Bottom of the lowest band, from local energies, in a tetragonal lattice with space group P4/n

A particle in the infinite continuum has H = −∇² + V, where

V = −1.5 C₁ + 0.4 C₂
C₁ = sin x sin y cos z
C₂ = sin(2x − y) sin z − sin(x + 2y) sin z

The coordinates are the phases bᵢ·r of the cell's reciprocal basis, so ∇² = ∂x² + ∂y² + 0.75∂z², with energies in units of ħ²b₁²/2m. Reciprocal vectors G = (h, j, l) have integer entries, and |G|² = h² + j² + 0.75l². Bound the least energy E₀, which is measured from V's mean.

Bounds and percentage ranges are rounded outwards (lower limits down, upper ones up). Percentages come from the printed numbers.

Term by term V ≥ −(1.5×1 + 0.4×2) = −2.3, and subdividing the cell proves V ≥ v = −1.71. To improve on E₀ ≥ −1.71, write H = (∇ + ∇S)†·(∇ + ∇S) + ε, with S real and periodic. Here ε = V + ∇²S − |∇S|² is the local energy of exp(−S). The first term is nonnegative and annihilates exp(−S), so min ε ≤ E₀ ≤ max ε (Barta).

Build S from C₁ and C₂. Each symmetrized wave C below has −∇²C = tC, so its coefficient in ∇Cᵢ·∇Cⱼ is that in CᵢCⱼ times (tᵢ + tⱼ − t)/2.

wave | t | size at most
C₁ | 2.75 | 1
C₂ | 5.75 | 2
C₃ = cos 2z | 3 | 1
C₄ = cos 2x + cos 2y | 4 | 2
C₅ = sin x sin 2z + sin y sin 2z | 4 | 2
C₆ = cos 2x cos 2z + cos 2y cos 2z | 7 | 2
C₇ = cos 2x cos 2y | 8 | 1
C₈ = sin(2x + y) sin 2z + sin(x − 2y) sin 2z | 8 | 2
C₉ = cos(3x + y) − cos(x − 3y) | 10 | 2
C₁₀ = cos 2x cos 2y cos 2z | 11 | 1
C₁₁ = sin 3x sin 2z + sin 3y sin 2z | 12 | 2
C₁₂ = cos(3x + y) cos 2z − cos(x − 3y) cos 2z | 13 | 2
C₁₃ = sin(3x − 2y) sin 2z + sin(2x + 3y) sin 2z | 16 | 2
C₁₄ = cos(4x − 2y) + cos(2x + 4y) | 20 | 2
C₁₅ = cos(4x − 2y) cos 2z + cos(2x + 4y) cos 2z | 23 | 2

C₁² = 1/8 + (1/8) C₃ − (1/8) C₄ − (1/8) C₆ + (1/8) C₇ + (1/8) C₁₀, so |∇C₁|² = 11/32 + (5/32) C₃ − (3/32) C₄ + (3/32) C₆ − (5/32) C₇ − (11/32) C₁₀
C₁C₂ = (1/8) C₅ − (1/8) C₈ − (1/8) C₁₁ + (1/8) C₁₃, so ∇C₁·∇C₂ = (9/32) C₅ − (1/32) C₈ + (7/32) C₁₁ − (15/32) C₁₃
C₂² = 1/2 − (1/2) C₃ + (1/2) C₉ − (1/2) C₁₂ − (1/4) C₁₄ + (1/4) C₁₅, so |∇C₂|² = 23/8 − (17/8) C₃ + (3/8) C₉ + (3/8) C₁₂ + (17/16) C₁₄ − (23/16) C₁₅

For S = s₁C₁ + s₂C₂, ε has mean −0.34375 s₁² − 2.875 s₂², and its terms include C₁ times −1.5 − 2.75 s₁ and C₂ times 0.4 − 5.75 s₂.

The coefficients −6/11 and 8/115 would make ∇²S cancel V. Tuned for a term-by-term estimate, S = −0.54 C₁ + 0.069 C₂ gives
ε = −0.113925375 − 0.015 C₁ + 0.00325 C₂ − 0.035445375 C₃ + 0.0273375 C₄ + 0.02095875 C₅ − 0.0273375 C₆ + 0.0455625 C₇ − 0.00232875 C₈ − 0.001785375 C₉ + 0.1002375 C₁₀ + 0.01630125 C₁₁ − 0.001785375 C₁₂ − 0.03493125 C₁₃ − 0.0050585625 C₁₄ + 0.0068439375 C₁₅.
The waves add up to at most 0.4921 in size, so E₀ ≥ −0.607.

Tuned for the true minimum, S = −0.51 C₁ + 0.062 C₂ gives
ε = −0.100460875 − 0.0975 C₁ + 0.0435 C₂ − 0.032472125 C₃ + 0.024384375 C₄ + 0.01778625 C₅ − 0.024384375 C₆ + 0.040640625 C₇ − 0.00197625 C₈ − 0.0014415 C₉ + 0.089409375 C₁₀ + 0.01383375 C₁₁ − 0.0014415 C₁₂ − 0.02964375 C₁₃ − 0.00408425 C₁₄ + 0.00552575 C₁₅.
At (π/2, π/2, 3π/2), ε ≈ −0.282, and subdivision proves −0.283 ≤ ε ≤ 0.12 everywhere.

Since min ε is concave in S, it can be maximized numerically, and then proved by subdivision. The listed waves join S in order of their terms' sizes in the last ε above. The shortfall is measured from the upper end of −0.11706 ≤ E₀ ≤ −0.11705, which Ritz's method and a Schur complement give in 456 fully symmetric functions (the ground state is positive, so it has that symmetry).

waves in S | rounded coefficients of C₁, C₂ | E₀ ≥ | relative shortfall | time
C₁ and C₂ | −0.50, 0.062 | −0.282 | 141% | 90 ms
+ C₁₀, C₁₃ | −0.54, 0.067 | −0.185 | 58% | 0.4 s
+ C₄, C₆, C₇ | −0.54, 0.066 | −0.184 | 57% (little gain) | 0.4 s
+ C₃, C₅, C₈, C₉, C₁₁, C₁₂, C₁₄, C₁₅ | −0.54, 0.069 | −0.139 | 19% | 0.6 s
+ 15 more from the previous row's ε | −0.55, 0.069 | −0.1238 | 5.8% | 1.1 s

Add one wave to C₁ and C₂ and optimize again, for six of the 13 others. C₅ with a rounded coefficient of 0.0057 gives E₀ ≥ −0.272 (removing 6.1% of the shortfall), C₇ with 0.0048 gives −0.260 (13%), C₁₀ with 0.0097 gives −0.247 (21%) and C₁₃ with −0.0013 gives −0.269 (7.9%). C₄ and C₆ each remove little or nothing.

Second-order perturbation theory gives −1.5²×(1/8)/2.75 − 0.4²×(1/2)/5.75 ≈ −0.11619, which is provably too high, by 0.73% to 0.75% of |E₀|.